Adsorbed layer on the rectangular lattice, with V₁, V₂ and W

The infinite rectangular lattice consists of the integer points (x, y), with metric R² = x² + 2y². Each site has an occupation n = 0 or 1, and H = Σ V nᵢnⱼ + Σ W nᵢnⱼnₖ, counting each pair once, with couplings labelled by symmetry class. The particles model adatoms on the hollow sites of an fcc(110) face, ignoring any lower symmetry of the substrate. W acts on every image of the right triangle (0,0), (1,0), (0,1) (4 per site).

class | R² | example | pairs per site
1 | 1 | (0,0) to (1,0) | 1
2 | 2 | (0,0) to (0,1) | 1

Bound the least energy per site E₀ at each coverage θ from 0 to 1, for (V₁, V₂, W) = (−5, 3, 2), (12, −7, 2), (2, 2, 1), (−12, 7, 1), (6, 1, −1) and (6, −1, −1).

With spatial averages θ = ⟨n⟩, P = ⟨nᵢnⱼ⟩ and T = ⟨nᵢnⱼnₖ⟩, the energy per site is E = V₁P₁ + V₂P₂ + 4WT. An inequality that holds in every state of a small cluster can be averaged over all the cluster's symmetry images. That makes it a linear constraint on these moments in any configuration, periodic or not. Below, a, b, c, … are the values on a cluster's sites, in order, and brackets give the classes of their pairs. Coexisting domains of two structures attain the chord between their points (θ, E). Kanamori's method proves a chord to be E₀ by writing E minus the chord as a sum of nonnegative terms.

For (−5, 3, 2), E = −5P₁ + 3P₂ + 8T. A search of periodic cells suggests these structures, with moments (θ, P₁, P₂, T):
I: the empty lattice; (0, 0, 0, 0); E = 0
II: particles only where y ≡ 0 mod 2 (2-site cell); (1/2, 1/2, 0, 0); E = −5/2
III: vacancies only where 2x + y ≡ 0 mod 4 (4-site cell); (3/4, 1/2, 1/2, 1/4); E = 1
IV: the full lattice; (1, 1, 1, 1); E = 6

On the right triangle a (0,0), b (1,0), c (0,1) [ab in class 1; ac in 2; abc in T], L₁ = ⟨a(1−b)(1−c)⟩ = θ − P₁ − P₂ + T ≥ 0.
Chord I–II is exact, as E + 5θ = 5L₁ + 8P₂ + 3T ≥ 0.
On (0,0), (0,1) [in class 2], L₂ = ⟨(1−a)(1−b)⟩ = 1 − 2θ + P₂ ≥ 0.
On the rectangle a (0,0), b (1,0), c (0,1), d (1,1), add these lines, whose means follow the arrows:
  −(a + b + c + d) → −4θ
  abc + abd + acd + bcd → 4T
Over 2⁴ states the least sum is −2, so L₃ = 1 − 2θ + 2T ≥ 0.
Chord II–III is exact, as E − (14θ − 19/2) = 5L₁ + 8L₂ + (3/2)L₃ ≥ 0.
On (0,0), (1,0) [in class 1], L₄ = ⟨(1−a)(1−b)⟩ = 1 − 2θ + P₁ ≥ 0.
Chord III–IV is exact, as E − (20θ − 14) = 8L₁ + 11L₂ + 3L₄ ≥ 0.

So at chemical potential μ the ground state has θ = 1/2 for −5 < μ < 14 and θ = 3/4 for 14 < μ < 20. A linear program at fixed θ also bounds E₀, starting from the range that the one-site moment leaves each term alone (Fréchet's inequalities). The table gives its bound at the θ of II and III as larger clusters are admitted, and the worst gap there, relative to the 3 by which II beats a random arrangement with the same θ, which has E = 1/2.

θ | 1/2 | 3/4 | gap
each term alone (Fréchet) | −5/2 | −1/4 | 42%
plus L on ≤ 3 sites | −5/2 | 1 | 0
plus L on ≤ 4 sites | −5/2 | 1 | 0

For (12, −7, 2), E = 12P₁ − 7P₂ + 8T. The candidates are:
I: θ = 0, E = 0
V: particles only where x ≡ 0 mod 2 (2-site cell); (1/2, 0, 1/2, 0); E = −7/2
III: θ = 3/4, E = 9/2
IV: θ = 1, E = 13

Chord I–V is exact, as E + 7θ = 7L₁ + 19P₁ + T ≥ 0.
Chord V–III is exact, as E − (32θ − 39/2) = 7L₁ + (1/2)L₃ + 19L₄ ≥ 0.
Chord III–IV is exact, as E − (34θ − 21) = 8L₁ + L₂ + 20L₄ ≥ 0.
So θ = 1/2 for −7 < μ < 32 and θ = 3/4 for 32 < μ < 34.

For (2, 2, 1), E = 2P₁ + 2P₂ + 4T. The candidates are:
I: θ = 0, E = 0
VI: particles only where x + y ≡ 0 mod 2 (2-site cell); (1/2, 0, 0, 0); E = 0
III: θ = 3/4, E = 3
IV: θ = 1, E = 8

Chord I–VI is exact, as E = 2P₁ + 2P₂ + 4T ≥ 0.
Chord VI–III is exact, as E − (12θ − 6) = 2L₂ + 2L₃ + 2L₄ ≥ 0.
Chord III–IV is exact, as E − (20θ − 12) = 4L₁ + 6L₂ + 6L₄ ≥ 0.
So θ = 1/2 for 0 < μ < 12 and θ = 3/4 for 12 < μ < 20.

For (−12, 7, 1), E = −12P₁ + 7P₂ + 4T. The candidates are:
I: θ = 0, E = 0
II: θ = 1/2, E = −6
IV: θ = 1, E = −1

On the sites of L₄, L₅ = ⟨b(1−a)⟩ = θ − P₁ ≥ 0.
Chord I–II is exact, as E + 12θ = 12L₅ + 7P₂ + 4T ≥ 0.
Chord II–IV is exact, as E − (10θ − 11) = 4L₁ + 11L₂ + 8L₅ ≥ 0.
So θ = 1/2 for −12 < μ < 10.

For (6, 1, −1), E = 6P₁ + P₂ − 4T. The candidates are:
I: θ = 0, E = 0
VI: θ = 1/2, E = 0
IV: θ = 1, E = 3

On (0,0), (1,0), (0,1) [ab in class 1; abc in T], L₆ = ⟨ab(1−c)⟩ = P₁ − T ≥ 0.
Chord I–VI is exact, as E = 4L₆ + 2P₁ + P₂ ≥ 0.
Chord VI–IV is exact, as E − (6θ − 3) = L₂ + 2L₄ + 4L₆ ≥ 0.
So θ = 1/2 for 0 < μ < 6. At θ = 1/2 the linear program's bound, with Fréchet's inequalities always kept, drops from 0 to −2 without L₆. No other single L matters there.

For (6, −1, −1), E = 6P₁ − P₂ − 4T. The candidates are:
I: θ = 0, E = 0
V: θ = 1/2, E = −1/2
IV: θ = 1, E = 1

Chord I–V is exact, as E + θ = L₁ + 5L₆ + 2P₁ ≥ 0.
Chord V–IV is exact, as E − (3θ − 2) = L₁ + 2L₄ + 5L₆ ≥ 0.
So θ = 1/2 for −1 < μ < 3. At θ = 1/2 the linear program's bound drops from −1/2 to −5/2 without L₆. No other single L matters there.

The searches whose results were kept took 0.6 s.